Testing ten moments of four fermion modes

The c are fermion operators, and n = c†c. Does any state have these means?
  (a) ⟨n₁n₃⟩ = 0.36, ⟨n₁n₄⟩ = 0.04, ⟨n₂n₄⟩ = 0.04, ⟨n₃n₄⟩ = 0.16, ⟨n₁c†₃c₄⟩ = −0.12, ⟨n₃c†₁c₄⟩ = 0.24, ⟨n₄c†₁c₂⟩ = 0.04, ⟨n₄c†₁c₃⟩ = 0.08, ⟨n₄c†₂c₃⟩ = 0.08, ⟨c†₁c†₃c₄c₂⟩ = −0.12
  (b) ⟨n₁n₃⟩ = 0.2, ⟨n₁n₄⟩ = 0.2, ⟨n₂n₄⟩ = 0.05, ⟨n₃n₄⟩ = 0.45, ⟨n₁c†₃c₄⟩ = −0.2, ⟨n₃c†₁c₄⟩ = 0.3, ⟨n₄c†₁c₂⟩ = 0.1, ⟨n₄c†₁c₃⟩ = 0.3, ⟨n₄c†₂c₃⟩ = 0.15, ⟨c†₁c†₃c₄c₂⟩ = −0.1
  (c) ⟨n₁n₃⟩ = 0.36, ⟨n₁n₄⟩ = 0.16, ⟨n₂n₄⟩ = 0.36, ⟨n₃n₄⟩ = 0.04, ⟨n₁c†₃c₄⟩ = −0.24, ⟨n₃c†₁c₄⟩ = −0.12, ⟨n₄c†₁c₂⟩ = −0.24, ⟨n₄c†₁c₃⟩ = −0.08, ⟨n₄c†₂c₃⟩ = −0.08, ⟨c†₁c†₃c₄c₂⟩ = 0.36
  (d) ⟨n₁n₃⟩ = 0.64, ⟨n₁n₄⟩ = 0.1, ⟨n₂n₄⟩ = 0.16, ⟨n₃n₄⟩ = 0.16, ⟨n₁c†₃c₄⟩ = −0.2, ⟨n₃c†₁c₄⟩ = 0.32, ⟨n₄c†₁c₂⟩ = 0, ⟨n₄c†₁c₃⟩ = 0, ⟨n₄c†₂c₃⟩ = −0.16, ⟨c†₁c†₃c₄c₂⟩ = 0.32

(a) For A = x₁·c₃c₁ + x₂·c₄c₁ + x₃·c₄c₂ + x₄·c₄c₃ with real x, every state has ⟨A†A⟩ = xᵀMx ≥ 0 (the D condition). Here Mᵢⱼ is the real part of ⟨Oᵢ†Oⱼ⟩, for the operators O in A. The given means are real, so the adjoint of each operator has the same mean:
  M₁₁ = ⟨n₁n₃⟩; M₁₂ = ⟨n₁c†₃c₄⟩; M₁₃ = ⟨c†₁c†₃c₄c₂⟩; M₁₄ = −⟨n₃c†₁c₄⟩
  M₂₂ = ⟨n₁n₄⟩; M₂₃ = ⟨n₄c†₁c₂⟩; M₂₄ = ⟨n₄c†₁c₃⟩
  M₃₃ = ⟨n₂n₄⟩; M₃₄ = ⟨n₄c†₂c₃⟩
  M₄₄ = ⟨n₃n₄⟩
With the given numbers, M = [[0.36, −0.12, −0.12, −0.24], [−0.12, 0.04, 0.04, 0.08], [−0.12, 0.04, 0.04, 0.08], [−0.24, 0.08, 0.08, 0.16]]. No principal 2 × 2 minor is negative. Completing squares,
  25xᵀMx = (−3x₁ + x₂ + x₃ + 2x₄)².

No square has a negative coefficient, which proves nothing by itself. But the means are those of |1100⟩ + 3|1010⟩ − |1001⟩ + 3|0110⟩ − |0101⟩ − 2|0011⟩ (created in the order of the modes), of squared norm 25.

(b) With the given numbers, M = [[0.2, −0.2, −0.1, −0.3], [−0.2, 0.2, 0.1, 0.3], [−0.1, 0.1, 0.05, 0.15], [−0.3, 0.3, 0.15, 0.45]]. Completing squares,
  20xᵀMx = (−2x₁ + 2x₂ + x₃ + 3x₄)².

The means pass, and are those of −|1100⟩ − 2|1010⟩ + 2|1001⟩ − |0110⟩ + |0101⟩ + 3|0011⟩, of squared norm 20.

(c) With the given numbers, M = [[0.36, −0.24, 0.36, 0.12], [−0.24, 0.16, −0.24, −0.08], [0.36, −0.24, 0.36, −0.08], [0.12, −0.08, −0.08, 0.04]]. Completing squares,
  25xᵀMx = (3x₁ − 2x₂ − 2x₃ + x₄)² + 5(3x₁ − 2x₂ + x₃)² − 5(−3x₁ + 2x₂)².

The squared forms are independent, so a negative coefficient makes xᵀMx negative for some x, and no state has these means. For example, A = c₃c₁ − c₄c₂ − c₄c₃ demands ⟨n₁n₃⟩ + ⟨n₂n₄⟩ + ⟨n₃n₄⟩ + 2⟨n₃c†₁c₄⟩ + 2⟨n₄c†₂c₃⟩ − 2⟨c†₁c†₃c₄c₂⟩ ≥ 0, but 0.36 + 0.36 + 0.04 + 2·(−0.12) + 2·(−0.08) − 2·0.36 = −0.36.

(d) With the given numbers, M = [[0.64, −0.2, 0.32, −0.32], [−0.2, 0.1, 0, 0], [0.32, 0, 0.16, −0.16], [−0.32, 0, −0.16, 0.16]]. Completing squares,
  50xᵀMx = 5(−2x₁ + x₂)² + 8(2x₁ + x₃ − x₄)² − 20x₁².

No state has these means: A = c₃c₁ + c₄c₁ − c₄c₂ + c₄c₃ demands ⟨n₁n₃⟩ + ⟨n₁n₄⟩ + ⟨n₂n₄⟩ + ⟨n₃n₄⟩ + 2⟨n₁c†₃c₄⟩ − 2⟨n₃c†₁c₄⟩ − 2⟨n₄c†₁c₂⟩ + 2⟨n₄c†₁c₃⟩ − 2⟨n₄c†₂c₃⟩ − 2⟨c†₁c†₃c₄c₂⟩ ≥ 0, but 0.64 + 0.1 + 0.16 + 0.16 + 2·(−0.2) − 2·0.32 − 2·(−0.16) − 2·0.32 = −0.3.